Band minimum with Raman-type spin–orbit coupling, in an oblique lattice with plane group p2

A spin-½ particle in the infinite plane has H = p² + 0.3 p₁σy + 0.05 σz + V, where p₁ and p₂ are the components of −i∇ along ∇x and across it (on the side of ∇y), and

V = 0.6 C₁ − 0.5 C₂
C₁ = cos x
C₂ = cos(2x − y)

The coordinates are the phases bᵢ·r of the cell's reciprocal basis, so ∇² = ∂x² + 0.5∂x∂y + 1.25∂y², with energies in units of ħ²b₁²/2m. Reciprocal vectors G = (h, j) have integer entries, and |G|² = h² + 0.5hj + 1.25j². Bound its least energy E₁ over all Bloch vectors. Γ is the point k = 0.

Bounds are rounded outwards (lower ones down, upper ones up), and squared distances are rounded up. Percentages come from the printed numbers.

Term by term, V ≥ v = −(0.6×1 + 0.5×1) = −1.1. First bound E₀, the least energy of p² + V, whose eigenfunction is positive and so fully symmetric.

function | t = p² | mean square
f₁ = 1 | 0 | 1
f₂ = cos x | 1 | 1/2
f₃ = cos(x − y) | 1.75 | 1/2
f₄ = cos 2x | 4 | 1/2
f₅ = cos(2x − y) | 4.25 | 1/2
f₆ = cos(3x − y) | 8.75 | 1/2

C₁f₁ = f₂
C₂f₁ = f₅
Vf₁ = 0.6 f₂ − 0.5 f₅
C₁f₂ = (1/2) f₁ + (1/2) f₄
C₂f₂ = (1/2) f₃ + (1/2) f₆
Vf₂ = 0.3 f₁ − 0.25 f₃ + 0.3 f₄ − 0.25 f₆

Orthogonal to f₁ and f₂, p² + V ≥ t + v ≥ 1.25 − 1.1 = 0.15. So E = −0.203 is a lower bound if the Schur complement of p² + V − E on f₁ and f₂ is nonnegative. Each other function lowers that by at most the product of its couplings over t + v − E, which leaves [[a, b], [b, c]], with
a = 0.203 − 0.125/3.353 ≥ 0.1657
c = 0.6015 − 0.03125/0.853 − 0.045/3.103 − 0.03125/7.853 ≥ 0.5463
b = 0.3
As a > 0 and ac ≥ b², E₀ ≥ −0.203. From above, f₁ + u f₂ has energy (0.6 u + 0.5 u²)/(1 + 0.5 u²), and u = −0.52 gives E₀ ≤ −0.155. More functions give −0.19121 ≤ E₀ ≤ −0.19120.

Without V the least energy is min [p² − √(0.09 p² + 0.0025)] = −0.05, so E₁ ≥ −1.1500. Multiplying the minimizing spinor plane wave by that eigenfunction gives E₁ ≤ E₀ − 0.05 ≤ −0.2412. Completing squares, H = (p₁ + 0.15σy)² + p₂² − 0.0225 + 0.05σz + V. A gauge field, even a matrix one, can't bring the kinetic energy below that of the spinor's modulus, so this diamagnetic inequality gives E₁ ≥ E₀ − 0.0225 − 0.05 ≥ −0.2638. Or give a share s of p² to the spin terms and the rest to V, and add the two parts' least energies. These rows include the best of s = 0.1, 0.2, …, 0.9:

s | spin part ≥ | lattice part ≥ | E₁ ≥
0.1 | −0.2278 | −0.2089 | −0.4367
0.3 | −0.0834 | −0.2552 | −0.3386
0.5 | −0.0589 | −0.3253 | −0.3842

V's symmetries, with the spin turned to match, leave 1/2 of the zone, a polygon with corners (5/38, −10/19), (−5/38, 10/19), (23/38, −8/19), (15/38, 8/19) and (15/38, −11/19). Keep 138 spinor waves, and use H ≥ p² − 0.3 |p| − 1.15 on the rest, with |p| ≥ |G| − max |k|, in a Schur complement at energy 0.5, to get a lower matrix. Cut the domain into cells, and let μ be the lower matrix's least eigenvalue at k, which is at most the lowest band there. For any point c, μ − |k − c|² is concave in k, so its least value at the corners bounds the whole cell. With rounded entries, eight triangles give E₁ ≥ −0.2628:

corners | μ there | c | squared distance to c | least difference
(0, 0), (−5/38, 10/19), (15/76, 4/19) | −0.2513, 0.0062, −0.1849 | (0.03, 0.06) | 0.0063, 0.2603, 0.0690 | −0.2576
(5/38, −10/19), (0, 0), (5/19, −1/19) | 0.0062, −0.2513, −0.2335 | (0.1, −0.06) | 0.2655, 0.0115, 0.0273 | −0.2628
(5/38, −10/19), (23/38, −8/19), (5/19, −1/19) | 0.0062, −0.0120, −0.2335 | (0.25, −0.12) | 0.2445, 0.1861, 0.0063 | −0.2398
(5/38, −10/19), (23/38, −8/19), (15/38, −11/19) | 0.0062, −0.0120, −0.0120 | (0.38, −0.47) | 0.0727, 0.0593, 0.0143 | −0.0713
(15/76, 4/19), (−5/38, 10/19), (15/38, 8/19) | −0.1849, 0.0062, −0.0120 | (15/76, 4/19) | 0, 0.1810, 0.1152 | −0.1849
(5/19, −1/19), (0, 0), (15/76, 4/19) | −0.2335, −0.2513, −0.1849 | (0.1, 0) | 0.0258, 0.0100, 0.0752 | −0.2613
(5/19, −1/19), (15/76, 4/19), (15/38, 8/19) | −0.2335, −0.1849, −0.0120 | (0.28, 0.02) | 0.0075, 0.0444, 0.2373 | −0.2493
(5/19, −1/19), (23/38, −8/19), (15/38, 8/19) | −0.2335, −0.0120, −0.0120 | (0.35, 0) | 0.0133, 0.2331, 0.2331 | −0.2468

Ritz's value at Γ gives E₁ ≤ −0.251228. The slack is the distance to the best upper bound, as a share of E₀ − E₁ ≈ 0.0600. Now bisect the worst cell repeatedly, each half keeping its parent's bound if that is better. Here the corner values and distances aren't rounded.

method | E₁ ≥ | slack | time
diamagnetic | −0.2638 | 21% | –
sharing, s = 0.3 | −0.3386 | 146% | –
three triangles | −0.3452 | 157% | 29 ms
eight triangles | −0.2618 | 18% | 0.1 s
30 triangles | −0.25148 | 0.42% | 0.5 s
120 triangles | −0.251230 | 0.0033% | 2.1 s

So −0.251230 ≤ E₁ ≤ −0.251228. The spin terms gain between 1.20 and 1.21 times what they do without V. At other couplings:

spin–orbit terms times | E₀ − E₁ | without V | a near-best k
0.5 | [0.0524, 0.0525] | 0.0500 | (0, 0)
1 | [0.0600, 0.0601] | 0.0500 | (0, 0)
1.5 | [0.0753, 0.0754] | 0.0630 | (0.16, 0)